Gap at charge neutrality of a Dirac cone in a centred rectangular superlattice with plane group c2mm

In the infinite plane, H = σ·p + U + mσz with p = −i∇ and

U = 0.4 C₁ + 0.3 C₂
m = 0.5
C₁ = cos x cos y
C₂ = cos 2y

The coordinates are the phases of the reciprocal basis vectors b₁ and b₂, the second anticlockwise of the first, and energies are in units of ħ|b₁| times the cone's velocity. Reciprocal vectors G = (h, j) have integer entries with h + j even, and |G|² = h² + 0.5j². Number the bands in order as …, −1, 1, …, continuing from the bare cones. Bound Δ = min E₁(k) − max E₋₁(k).

Bounds, including those on ‖W‖ and |k| below, are rounded outwards (lower ones down, upper ones up). Percentages and bounds on Δ come from the printed numbers.

Subdivision and term-by-term estimates bound the two entries of W = U + mσz: 0.13 ≤ 0.5 + 0.4 C₁ + 0.3 C₂ ≤ 1.2 and −0.87 ≤ −0.5 + 0.4 C₁ + 0.3 C₂ ≤ 0.2. So ‖W‖ ≤ 1.2.

H has no lowest level, so a truncated matrix A gives no bound by itself. In the window |E| < 0.89, and for |k| ≤ 0.750, an omitted wave keeps a margin d = |G| − 0.750 − 1.2 − 0.89. If every d is positive, the omitted block of H − E has an inverse between ±1/d, even while W is being switched on. So by the Schur complement, with N states kept, bands −1 and 1 lie between levels N/2 and N/2 + 1 of A − R and the same levels of A + R, where R = Σ W|p⟩⟨p|W/d over the omitted states. A bound counts only if it falls inside the window. Where a coarse search puts the edges:

states | least d | E₋₁ at Γ, in A | certified | E₁ at Γ, in A | certified
18 | (√5.5 − 0.750) − 2.09 ≈ −0.49 | −0.4415 | no bound | 0.4626 | no bound
46 | (√12 − 0.750) − 2.09 ≈ 0.62 | −0.43880 | [−0.43892, −0.43868] | 0.46153 | [0.46148, 0.46157]

In A, E₋₁ is too low with 18 states, and E₁ is too high with 18 states. The lattice's symmetries, with the spin turned to match and time reversed for each reflection, leave 1/4 of the zone, a quadrilateral with corners Γ = (0, 0), (0, 1), (3/4, 0) and (1/4, 1).

k | bare cones | E₋₁ | E₁
Γ | 0, 0 | [−0.439, −0.438] | [0.461, 0.462]
(1/2, 1/2) | −0.61, 0.61 | [−0.638, −0.635] | [0.699, 0.701]
(0, 1) | −0.71, 0.71 | [−0.687, −0.683] | [0.756, 0.758]
(3/4, 0) | −0.75, 0.75 | [−0.688, −0.684] | [0.767, 0.769]

A is affine in k. On a triangle, the top Ritz value of A + R in the centre's states up to band −1 is convex, and so greatest at a corner. Six triangles give E₋₁ ≤ −0.348:

corners | top Ritz value there
Γ, (0, 1), (1/8, 1/2) | −0.348, −0.647, −0.545
Γ, (3/8, 0), (1/2, 1/2) | −0.365, −0.531, −0.602
Γ, (1/2, 1/2), (1/8, 1/2) | −0.364, −0.602, −0.534
(1/8, 1/2), (0, 1), (1/4, 1) | −0.531, −0.672, −0.674
(1/8, 1/2), (1/2, 1/2), (1/4, 1) | −0.533, −0.605, −0.663
(3/8, 0), (3/4, 0), (1/2, 1/2) | −0.530, −0.662, −0.606

For E₁, add to A − R a large multiple of the projector on the centre's states up to band −1. By its rank, the least eigenvalue is still at most the level that bounds E₁. That is concave, and so least at a corner. Six triangles give E₁ ≥ 0.368:

corners | least eigenvalue there
Γ, (0, 1), (1/8, 1/2) | 0.368, 0.718, 0.575
Γ, (3/8, 0), (1/2, 1/2) | 0.385, 0.560, 0.662
Γ, (1/2, 1/2), (1/8, 1/2) | 0.385, 0.661, 0.564
(1/8, 1/2), (0, 1), (1/4, 1) | 0.561, 0.744, 0.756
(1/8, 1/2), (1/2, 1/2), (1/4, 1) | 0.562, 0.667, 0.744
(3/8, 0), (3/4, 0), (1/2, 1/2) | 0.559, 0.740, 0.667

Conversely, E₋₁ ≥ −0.43892 at Γ and E₁ ≤ 0.46157 there too, so Δ ≤ 0.90049. The slack is the distance to that, as a share of its size. Now bisect the worst cell repeatedly, each half keeping its parent's bound if that is better.

triangles | max E₋₁ ≤ | min E₁ ≥ | Δ ≥ | slack | time
6 + 6 | −0.348 | 0.368 | 0.716 | 20% | 71 ms
24 + 24 | −0.4367 | 0.4594 | 0.8961 | 0.49% | 0.3 s
100 + 100 | −0.43868 | 0.46148 | 0.90016 | 0.037% | 1.3 s

So 0.90016 ≤ Δ ≤ 0.90049. Discarding the cells whose bounds rule them out puts the maximum within 0.024 of Γ and the minimum within 0.024 of Γ, up to symmetry.